A dilute two-dimensional Bose gas with a hard core and two repulsive steps

Spinless bosons fill the plane, with ħ = mass = 1 and a pair potential v(r) that is infinite for r < 0.3, 100 up to r = 0.5, 4 up to r = 1 and 0 beyond. We bound the ground-state energy per particle, e, in the thermodynamic limit, at the densities n = 0.002, n = 5×10⁻¹¹, n = 2×10⁻¹⁶ and n = 10⁻³⁵.

Bounds on e are rounded outwards (lower ones down, upper ones up), and the gaps between them come from the printed numbers. Each k² is rounded down.

Solve ∇²f = vf outwards, with I₀(κr) and K₀(κr), κ = √v: κ = 10 gives f′/f = 9.320 at r = 0.5 and κ = 2 gives f′/f = 1.842 at r = 1. Matching ln(r/a) gives the scattering length a = exp(−1/1.842) = 0.5811. Energies marked * are in units of the dilute limit, 2πn/|ln na²|.

Dyson's lemma. If −∇²f + vf = k²f has f > 0 and f′ ≥ 0 up to R, then integrating along rays in the other particles' Voronoi cells gives H ≥ k²X/2, where X counts the particles with a neighbour within R. The others form a packing, so their share is at most 2/(√3 nR²) (Thue), and e ≥ k²(1 − share)/2.

From above, take such an f with f′(b) just above 0, scaled to 1 from b on. Its product over pairs has e = (n/2)∫g(v − ½∇²ln f) (Jackson–Feenberg). The bracket is nonnegative, and as f ≤ 1 the pair distribution obeys g ≤ f²/(1 − h)², with h = n∫(1 − f²). So e ≤ e₂/(1 − h)², where e₂ = (n/2)∫(f′² + vf²).

Quantity | n = 0.002 | n = 5×10⁻¹¹ | n = 2×10⁻¹⁶ | n = 10⁻³⁵
na² | 0.000675 | 1.69×10⁻¹¹ | 6.75×10⁻¹⁷ | 3.38×10⁻³⁶
R | 33 | 210000 | 1.1×10⁸ | 4.7×10¹⁷
k² | 0.00055 | 3.76×10⁻¹² | 9.02×10⁻¹⁸ | 2.23×10⁻³⁷
packed share | 0.530 | 0.5237 | 0.477 | 0.523
e* ≥ | 0.0750 | 0.0707 | 0.0698 | 0.0691
b | 10 | 60000 | 3×10⁷ | 1.5×10¹⁷
h | 0.1148 | 0.0250 | 0.0162 | 0.00890
e₂* | 1.3774 | 1.0967 | 1.0626 | 1.02485
e* ≤ | 1.7579 | 1.1537 | 1.0979 | 1.0434

Cells (Lieb–Yngvason). In Neumann cells of side ℓ, keep a share η of the kinetic energy, with gap Δ = ηπ²/(2ℓ²), and turn the rest into UX, with U = (1 − η)k²/2. In the constant state |0⟩ of p particles, let q be the chance that a pair is within R, and q₀ ≤ 1 its value without walls. Then ⟨X⟩ ≥ x = p(q/q₀)(1 − (1 − q₀)^(p−1)), and counting pairs gives ⟨X²⟩/⟨X⟩ ≤ w = min(p, p(p − 1)q[2 + (p − 2)(4q₀ + (p − 3)q)]/x). Since X ≥ X|0⟩⟨0|X/⟨X⟩, the cell's energy Eₚ is at least the smaller root of E² − (Δ + Uw)E + ΔUx, and E₁ = 0. If Eₚ ≥ μp − c up to a p at which Eₚ ≥ μp, superadditivity extends that to all p, and e ≥ μ − c/(nℓ²). The tables show a few p, and their x, w and Eₚ* use unrounded inputs.

n = 0.002: ℓ = 31, R = 11, k² = 0.00731 and η = 0.64 give Δ* = 1.91, U* = 0.764 and q = 0.2843. Take μ* = 0.1952.
p | 2 | 3 | 4
x | 0.5687 | 1.369 | 2.240
w | 2.000 | 3.000 | 4.000
Eₚ* | 0.2613 | 0.5463 | 0.7811
Eₚ* − μ*p | −0.1291 | −0.0393 | 0.0003
The worst of all p ≤ 4 is p = 1, so e* ≥ 0.1952 − 0.1952/1.922, which certifies 0.0936.

n = 5×10⁻¹¹: ℓ = 210000, R = 66000, k² = 4.21×10⁻¹¹ and η = 0.47 give Δ* = 4.15, U* = 0.881 and q = 0.2324. Take μ* = 0.3032.
p | 2 | 4 | 6
x | 0.4648 | 2.013 | 3.792
w | 2.000 | 4.000 | 6.000
Eₚ* | 0.3030 | 1.124 | 1.821
Eₚ* − μ*p | −0.3034 | −0.0888 | 0.0018
The worst of all p ≤ 6 is p = 2, so e* ≥ 0.3032 − 0.3034/2.205, which certifies 0.165.

n = 2×10⁻¹⁶: ℓ = 10⁸, R = 3.4×10⁷, k² = 10⁻¹⁶ and η = 0.37 give Δ* = 5.41, U* = 0.933 and q = 0.2650. Take μ* = 0.3763.
p | 2 | 4 | 6
x | 0.5301 | 2.165 | 3.920
w | 2.000 | 4.000 | 6.000
Eₚ* | 0.3886 | 1.415 | 2.263
Eₚ* − μ*p | −0.364 | −0.0902 | 0.0052
The worst of all p ≤ 6 is p = 1, so e* ≥ 0.3763 − 0.3763/2, which certifies 0.188.

n = 10⁻³⁵: ℓ = 4.5×10¹⁷, R = 1.5×10¹⁷, k² = 2.25×10⁻³⁶ and η = 0.23 give Δ* = 7.29, U* = 1.13 and q = 0.2565. Take μ* = 0.4758.
p | 2 | 4 | 6
x | 0.5129 | 2.128 | 3.893
w | 2.000 | 4.000 | 6.000
Eₚ* | 0.4638 | 1.737 | 2.855
Eₚ* − μ*p | −0.4878 | −0.1662 | 0.0002
The worst of all p ≤ 6 is p = 2, so e* ≥ 0.4758 − 0.4878/2.025, which certifies 0.234.

Result | n = 0.002 | n = 5×10⁻¹¹ | n = 2×10⁻¹⁶ | n = 10⁻³⁵
e* ≥, cells reoptimized for Temple's Ux(Δ − Uw)/(Δ − Ux) | 0.0771 | 0.131 | 0.161 | 0.216
best gap/upper bound | 95% | 86% | 83% | 78%